Sturmian bounds for HeH₅⁶⁺ as a piece of the body-centred cubic lattice

Nuclei 1–6, of charges 1, 1, 1, 2, 1, 1, are fixed at (0,3,1), (1,0,0), (1,2,0), (2,1,1), (3,2,0) and (3,2,2), in units of 1.5/√3. An electron in ℝ³, at distances r₁, …, r₆ from them, has H = −½Δ − 1/r₁ − 1/r₂ − 1/r₃ − 2/r₄ − 1/r₅ − 1/r₆ in atomic units. We enclose its ground energy E.

Bounds are rounded outwards (lower ones down, upper ones up), and the ratios Mv/v up for E's lower bound and down for its upper one. Gaps and percentages of −E come from the printed bounds.

The point group is C₁, and no two sites are equivalent. The table gives the distances Rᵢⱼ, the potential of the other charges Zⱼ, and ⟨H⟩ (rounded up) in each nucleus's own 1s orbital. Distances, overlaps and matrices are shown rounded, but used unrounded.
site | to 1 | to 2 | to 3 | to 4 | to 5 | to 6 | Σ Zⱼ/Rᵢⱼ | 1s energy
1 | 0 | 2.87 | 1.5 | 2.45 | 2.87 | 2.87 | 2.53 | −2.91
2 | 2.87 | 0 | 1.73 | 1.5 | 2.45 | 3 | 3.00 | −3.26
3 | 1.5 | 1.73 | 0 | 1.5 | 1.73 | 2.45 | 3.56 | −3.70
4 | 2.45 | 1.5 | 1.5 | 0 | 1.5 | 1.5 | 3.07 | −5.04
5 | 2.87 | 2.45 | 1.73 | 1.5 | 0 | 1.73 | 3.24 | −3.46
6 | 2.87 | 3 | 2.45 | 1.5 | 1.73 | 0 | 3.00 | −3.26
Site 4 gives E ≤ −5.04, and merging all 7 units of charge gives E ≥ −24.5.

In the inner product of −½Δ + k²/2, k/rᵢ = Σₙ Pᵢₙ/n, where Pᵢₙ projects on the n² Sturmians of shell n about site i (hydrogen orbitals, all with exponent k). So H ≥ −k²/2 exactly when K = Σ ZᵢPᵢₙ/n is at most k (Birman–Schwinger). Past shell N, replacing 1/n by 1/(N+1) raises K and gives a lower bound on E, while replacing it by 0 gives an upper bound. As Σₙ Pᵢₙ = 1, either leaves a finite matrix.

For N = 1, K ≤ 3.5 + ½Σ ZᵢPᵢ₁, and that sum's nonzero eigenvalues are those of Mᵢⱼ = S(Rᵢⱼ)Zⱼ, with the overlap S(R) = (1+kR)e^(−kR). For a positive v, the top one lies between the least and greatest (Mv)ᵢ/vᵢ (Collatz–Wielandt). At k = 4.6, S(1.5) = 0.0080, S(1.73) = 0.0031 and the rest are under 0.0005. With v = 1 the greatest ratio is 2.033. So K ≤ 3.5 + 2.033/2 ≤ 4.6, and E ≥ −10.58.
For the upper bound, K ≥ Σ ZᵢPᵢ₁. At k = 2.15, S(1.5) = 0.168, S(1.73) = 0.114, S(2.45) = 0.032, S(2.87) = 0.015 and S(3) = 0.012. Here are M and a v:
M | 1 | 2 | 3 | 4 | 5 | 6 | v | Mv/v
1 | 1 | 0.015 | 0.168 | 0.065 | 0.015 | 0.015 | 0 | –
2 | 0.015 | 1 | 0.114 | 0.336 | 0.032 | 0.012 | 1 | 2.165
3 | 0.168 | 0.114 | 1 | 0.336 | 0.114 | 0.032 | 1 | 2.268
4 | 0.032 | 0.168 | 0.168 | 2 | 0.168 | 0.168 | 3 | 2.223
5 | 0.015 | 0.032 | 0.114 | 0.336 | 1 | 0.114 | 1 | 2.268
6 | 0.015 | 0.012 | 0.032 | 0.336 | 0.114 | 1 | 1 | 2.165
So K reaches 2.165 ≥ 2.15, and E ≤ −2.31125.

More shells, with k tuned, give these bounds in interval arithmetic.
N | functions | tail 7/(N+1) | lower | upper | gap/(−E) | time
1 | 6 | 7/2 | −10.2 | −2.4 | 153% | 30 ms
2 | 30 | 7/3 | −6.79 | −3.32 | 68% | 20 ms
3 | 84 | 7/4 | −5.68 | −4.19 | 29% | 30 ms
4 | 180 | 7/5 | −5.36 | −4.72 | 13% | 50 ms
6 | 546 | 1 | −5.21 | −5.03 | 3.5% | 0.3 s
8 | 1224 | 7/9 | −5.168 | −5.092 | 1.5% | 1.3 s
9 | 1710 | 7/10 | −5.160 | −5.104 | 1.1% | 2.6 s
From N = 6 to 9 the gap falls like N^−2.9. The upper bound passes site 4's −5.04 by N = 8. An uncertified Ritz calculation in 303 Gaussians gives −5.138.

A cut only misprices the weight beyond it. Here, uncertified, are the N = 9 trial state's weights ⟨Pᵢₙ⟩ in percent, the Gaussians' ⟨1/rᵢ⟩ = −∂E/∂Zᵢ, and the same derivative of the N = 2 lower bound.
site | n=1 | 2 | 3 | 4 | 5 | 6 | 7 | n>7 | ⟨1/rᵢ⟩ | at N=2
1 | 0.1 | 1.3 | 6.9 | 20.5 | 30.1 | 19.6 | 6.6 | 14.9 | 0.429 | 1.18
2 | 2.3 | 12.4 | 32.3 | 32.3 | 10.8 | 3.4 | 1.7 | 4.8 | 0.668 | 1.20
3 | 5.1 | 18.1 | 34.7 | 26.0 | 6.5 | 3.3 | 1.5 | 4.8 | 0.751 | 1.21
4 | 73.5 | 22.0 | 3.8 | 0.4 | 0.1 | 0.1 | <0.1 | 0.1 | 1.94 | 3.54
5 | 3.7 | 16.3 | 35.4 | 28.2 | 6.8 | 3.2 | 1.6 | 4.8 | 0.721 | 1.21
6 | 2.3 | 12.1 | 31.9 | 32.5 | 11.2 | 3.5 | 1.7 | 4.8 | 0.665 | 1.20
So ⟨−½Δ⟩ ≈ −5.138 + 0.429 + 0.668 + 0.751 + 2×1.94 + 0.721 + 0.665 ≈ 2.0. Cutting only some sites from 6 shells to 2 drops the lower bound from −5.203 to −5.550 for {1} (6.8% of −E), −5.384 for {6} (3.5%), −5.383 for {2} (3.5%), −5.365 for {5} (3.2%), −5.361 for {3} (3.1%) and −5.208 for {4} (0.098%).

Changing the charge of {4}, at N = 6:
charge | E
0.5 | [−3.180, −3.155]
1 | [−3.671, −3.642]
1.5 | [−4.317, −4.255]
2 | [−5.21, −5.03]
2.5 | [−6.39, −6.01]
3 | [−7.87, −7.19]
E is concave in it, with slope −⟨1/r₄⟩. So the chords from 2 to 1.5 and 2.5 prove 1.4 ≤ ⟨1/r₄⟩ ≤ 2.72.